Josephson-coupled rotors on a pentagon

Each site has an angle θᵢ of period 2π, with Lᵢ = −i∂/∂θᵢ and θᵢⱼ = θᵢ − θⱼ. Enclose the lowest eigenvalue E₀ of
  (a) H = L₁² + L₂² + L₃² + L₄² + L₅² − 20 cos θ₁₂ − 20 cos θ₁₅ − 20 cos θ₂₃ − 20 cos θ₃₄ − 20 cos θ₄₅
  (b) H = L₁² + 2L₂² + 2L₃² + L₄² + L₅² − 12 cos θ₁₂ − 12 cos θ₁₅ − 60 cos θ₂₃ − 12 cos θ₃₄ − 12 cos θ₄₅
  (c) H = L₁² + L₂² + L₃² + L₄² + L₅² − 60 cos θ₁₂ − 60 cos θ₁₅ − 8 cos θ₂₃ − 8 cos θ₃₄ − 8 cos θ₄₅
  (d) H = 3L₁² + L₂² + 3L₃² + L₄² + 3L₅² − 20 cos θ₁₂ − 40 cos θ₁₅ − 60 cos θ₂₃ − 60 cos θ₃₄ − 20 cos θ₄₅

Bounds are rounded outwards (lower ones down, upper ones up). Percentages come from the rounded numbers as printed.

(a) For positive ψ, the least value of Hψ/ψ is a lower bound (Barta). Take ln ψ = (3/2) cos θ₁₂ + (3/2) cos θ₁₅ + (3/2) cos θ₂₃ + (3/2) cos θ₃₄ + (3/2) cos θ₄₅. With aᵢⱼ for its coefficients and sᵢ = Σⱼ aᵢⱼ, Lᵢ²ψ/ψ = Σⱼ aᵢⱼ cos θᵢⱼ − (Σⱼ aᵢⱼ sin θᵢⱼ)², and by Cauchy–Schwarz the square is at most sᵢΣⱼ aᵢⱼ sin²θᵢⱼ. The sites have s = 3, 3, 3, 3, 3. For H = Σ CᵢLᵢ² − Σ Jᵢⱼ cos θᵢⱼ, a bond with cosine c then contributes at least −aᵢⱼ(Cᵢsᵢ + Cⱼsⱼ)(1 − c²) − [Jᵢⱼ − aᵢⱼ(Cᵢ + Cⱼ)]c:
  1–2, 1–5, 2–3, 3–4, 4–5: −9(1 − c²) − 17c ≥ −613/36, at c = 17/18
Adding the minima, E₀ ≥ −3065/36 ≥ −85.1389.

For an upper bound, take cos¹⁰(θ₁₂/2) cos¹⁰(θ₁₅/2) cos¹⁰(θ₂₃/2) cos¹⁰(θ₄₅/2). These bonds form a tree, so their angles are independent. A power n has ⟨cos θ⟩ = n/(n + 1), and adds n²/(8n − 4) to ⟨L²⟩ at each end. A bond outside the tree has the product of these means along its path, as the sines average to 0. So ⟨H⟩ = 2·(25/19) + 2·(25/19) + 2·(25/19) + 2·(25/19) − 20·(10/11) − 20·(10/11) − 20·(10/11) − 20·(10/11)·(10/11)·(10/11)·(10/11) − 20·(10/11) ≤ −75.8612.

Hence −85.1389 ≤ E₀ ≤ −75.8612, a gap of 38% of the trial energy's height above the classical minimum (100 − 75.8612 = 24.1388).

(b) Take ln ψ = (1/2) cos θ₁₂ + (3/2) cos θ₁₅ + (5/2) cos θ₂₃ + (1/2) cos θ₃₄ + cos θ₄₅. The sites have s = 2, 3, 3, 3/2, 5/2. The bonds give
  1–2: −4(1 − c²) − (21/2)c ≥ −21/2, at c = 1
  1–5: −(27/4)(1 − c²) − 9c ≥ −39/4, at c = 2/3
  2–3: −30(1 − c²) − 50c ≥ −305/6, at c = 5/6
  3–4: −(15/4)(1 − c²) − (21/2)c ≥ −21/2, at c = 1
  4–5: −4(1 − c²) − 10c ≥ −10, at c = 1
Adding the minima, E₀ ≥ −1099/12 ≥ −91.5834.

For an upper bound, take cos⁶(θ₁₂/2) cos⁸(θ₁₅/2) cos¹⁰(θ₂₃/2) cos⁸(θ₄₅/2). So ⟨H⟩ = 3·(9/11) + 2·(16/15) + 4·(25/19) + 2·(16/15) − 12·(6/7) − 12·(8/9) − 60·(10/11) − 12·(10/11)·(6/7)·(8/9)·(8/9) − 12·(8/9) ≤ −81.5682.

Hence −91.5834 ≤ E₀ ≤ −81.5682, a gap of 38% of the trial energy's height above the classical minimum (108 − 81.5682 = 26.4318).

(c) Take ln ψ = 3 cos θ₁₂ + 3 cos θ₁₅ + (1/2) cos θ₂₃ + cos θ₃₄ + (1/2) cos θ₄₅. The sites have s = 6, 7/2, 3/2, 3/2, 7/2. The bonds give
  1–2, 1–5: −(57/2)(1 − c²) − 54c ≥ −2055/38, at c = 18/19
  2–3, 4–5: −(5/2)(1 − c²) − 7c ≥ −7, at c = 1
  3–4: −3(1 − c²) − 6c ≥ −6, at c = 1
Adding the minima, E₀ ≥ −2435/19 ≥ −128.1579.

For an upper bound, take cos¹⁶(θ₁₂/2) cos¹⁶(θ₁₅/2) cos⁶(θ₂₃/2) cos⁶(θ₄₅/2). So ⟨H⟩ = 2·(64/31) + 2·(64/31) + 2·(9/11) + 2·(9/11) − 60·(16/17) − 60·(16/17) − 8·(6/7) − 8·(6/7)·(16/17)·(16/17)·(6/7) − 8·(6/7) ≤ −120.3310.

Hence −128.1579 ≤ E₀ ≤ −120.3310, a gap of 33% of the trial energy's height above the classical minimum (144 − 120.331 = 23.669).

(d) Take ln ψ = cos θ₁₂ + cos θ₁₅ + 2 cos θ₂₃ + 2 cos θ₃₄ + cos θ₄₅. The sites have s = 2, 3, 4, 3, 2. The bonds give
  1–2, 4–5: −9(1 − c²) − 16c ≥ −145/9, at c = 8/9
  1–5: −12(1 − c²) − 34c ≥ −34, at c = 1
  2–3, 3–4: −30(1 − c²) − 52c ≥ −788/15, at c = 13/15
Adding the minima, E₀ ≥ −7708/45 ≥ −171.2889.

For an upper bound, take cos⁸(θ₁₂/2) cos⁸(θ₁₅/2) cos¹²(θ₂₃/2) cos¹²(θ₃₄/2). So ⟨H⟩ = 4·(16/15) + 6·(16/15) + 4·(36/23) + 4·(36/23) − 20·(8/9) − 40·(8/9) − 60·(12/13) − 60·(12/13) − 20·(12/13)·(12/13)·(8/9)·(8/9) ≤ −154.3789.

Hence −171.2889 ≤ E₀ ≤ −154.3789, a gap of 37% of the trial energy's height above the classical minimum (200 − 154.3789 = 45.6211).